The order of the low levels of BeH₆⁸⁺ (centred octahedron, R = 1.5 bohr)

Two electrons move in the continuum around fixed nuclei: H(1) and H(2) are the poles of a regular octahedron and H(3), H(4), H(5) and H(6) go round its equator, all at a distance R from Be at its centre, where R = 1.5. In atomic units Ĥ = h₁ + h₂ + 1/r₁₂, with h = −∇²/2 − 4/r_Be − 1/r_H(1) − 1/r_H(2) − 1/r_H(3) − 1/r_H(4) − 1/r_H(5) − 1/r_H(6). Energies omit the nuclear repulsion, 6·4/1.5 + 12·1/2.1213 + 3·1/3 ≈ 22.657. The point group is Oh, with Be at (0, 0, 0) and H(1) at (0, 1.50, 0) and the others placed by symmetry. Levels are numbered 1¹A₁g, 2¹A₁g, … in each sector. How much of their order can be proved?

Bounds are rounded outwards (lower ones down, upper ones up). Gaps come from the printed numbers.

The states of h below −2.96 are counted by the eigenvalues above 1 of its Birman–Schwinger kernel. Expanding that in 1428 Sturmians, with a bound on the rest, shows that eigenvalue number 18 is at most 0.969, so there are only 17: 3×a₁g + 3×t₁u + eg + t₂g. Gaussian orbitals |i⟩ approximate those, and eg + t₂g + 2×t₁u + 2×a₁g more allow for correlation. Bounds on their residuals prove h ≥ Σ eᵢ|i⟩⟨i| − 2.96(1 − P), where P projects on all 30. These are the main ones used below, with their radius about the centre of charge, their mean inverse distance from each kind of centre (which shows where they sit) and their e:

orbital | √⟨r²⟩ | ⟨1/r_Be⟩ | ⟨1/r_H(1)⟩ | e
1a₁g | 0.433 | 4.00 | 0.67 | −12.002
1t₁u | 1.18 | 1.10 | 0.67 | −5.898
2a₁g | 1.36 | 1.19 | 0.66 | −5.791
1eg | 1.63 | 0.71 | 0.69 | −4.485
1t₂g | 1.7 | 0.69 | 0.56 | −3.920

Without repulsion a configuration has its bare energy, the sum of its e. A state with an electron outside P is only known to lie above −12.002 − 2.96 = −14.962, a ceiling on every bound from these orbitals. Bazley's projection restores part of the repulsion: by Cauchy–Schwarz, 1/r₁₂ is at least the operator that is (Q r₁₂ Q)⁻¹ on a set Q of configurations and 0 elsewhere, so that replacement lowers every level. Here Q holds all 900 products, and the true Ĥ in the same space gives upper bounds (32 s). Each gap is relative to the level's distance below the one-electron ion at −12.000.

level | leading configuration (uncertified) | its bare energy | lower | upper | gap
1¹A₁g | (1a₁g)² 98% | −12.002 − 12.002 = −24.004 | −21.872 | −21.642 | 2.4%
1³A₁g | 1a₁g 2a₁g 99% | −12.002 − 5.791 = −17.793 | −16.983 | −16.968 | 0.30%
1³T₁u | 1a₁g 1t₁u 98% | −12.002 − 5.898 = −17.900 | −16.979 | −16.961 | 0.36%
1¹T₁u | 1a₁g 1t₁u 96% | −12.002 − 5.898 = −17.900 | −16.889 | −16.850 | 0.80%
2¹A₁g | 1a₁g 2a₁g 95% | −12.002 − 5.791 = −17.793 | −16.833 | −16.758 | 1.6%
1³Eg | 1a₁g 1eg over 99% | −12.002 − 4.485 = −16.487 | −15.822 | −15.800 | 0.58%
1¹Eg | 1a₁g 1eg over 99% | −12.002 − 4.485 = −16.487 | −15.818 | −15.794 | 0.63%
1³T₂g | 1a₁g 1t₂g 99% | −12.002 − 3.920 = −15.922 | −15.276 | −15.252 | 0.74%
1¹T₂g | 1a₁g 1t₂g 99% | −12.002 − 3.920 = −15.922 | −15.273 | −15.247 | 0.80%

The same calculation puts every other level at −14.971 or above, so exactly 2·1 + 1·2 + 3·3 + 1·6 + 2·9 = 37 states lie lower, counting each level's spin and spatial degeneracy. The proved order is 1¹A₁g < {1³A₁g, 1³T₁u} < 1¹T₁u < 2¹A₁g < {1³Eg, 1¹Eg} < {1³T₂g, 1¹T₂g}, with overlapping enclosures in braces. Repulsion puts 1³A₁g below 1¹T₁u, although 1a₁g 2a₁g starts 0.107 above 1a₁g 1t₁u.

Separate Temple–Lehmann bounds with correlated Gaussians narrow 1¹A₁g to [−21.65696, −21.65562], 1³A₁g to [−16.97577, −16.97168] and 1³T₁u to [−16.96477, −16.96336]. That sharpens the order to 1¹A₁g < 1³A₁g < 1³T₁u < 1¹T₁u < 2¹A₁g < {1³Eg, 1¹Eg} < {1³T₂g, 1¹T₂g}.

Where one configuration makes up at least half of both a triplet and a singlet of the same symmetry, the best of these enclosures test Hund's rule. The means are those of the pure configuration in each spin:

configuration | levels | ⟨r₁₂⟩ | ⟨1/r₁₂⟩ | singlet − triplet | lower level
1a₁g 2a₁g | 1³A₁g, 2¹A₁g | 1.35, 1.32 | 0.847, 1.08 | [0.13868, 0.21777] | triplet
1a₁g 1t₁u | 1³T₁u, 1¹T₁u | 1.21, 1.13 | 0.980, 1.15 | [0.07436, 0.11477] | triplet
1a₁g 1eg | 1³Eg, 1¹Eg | 1.61, 1.60 | 0.699, 0.709 | [−0.018, 0.028] | undecided
1a₁g 1t₂g | 1³T₂g, 1¹T₂g | 1.66, 1.66 | 0.687, 0.697 | [−0.021, 0.029] | undecided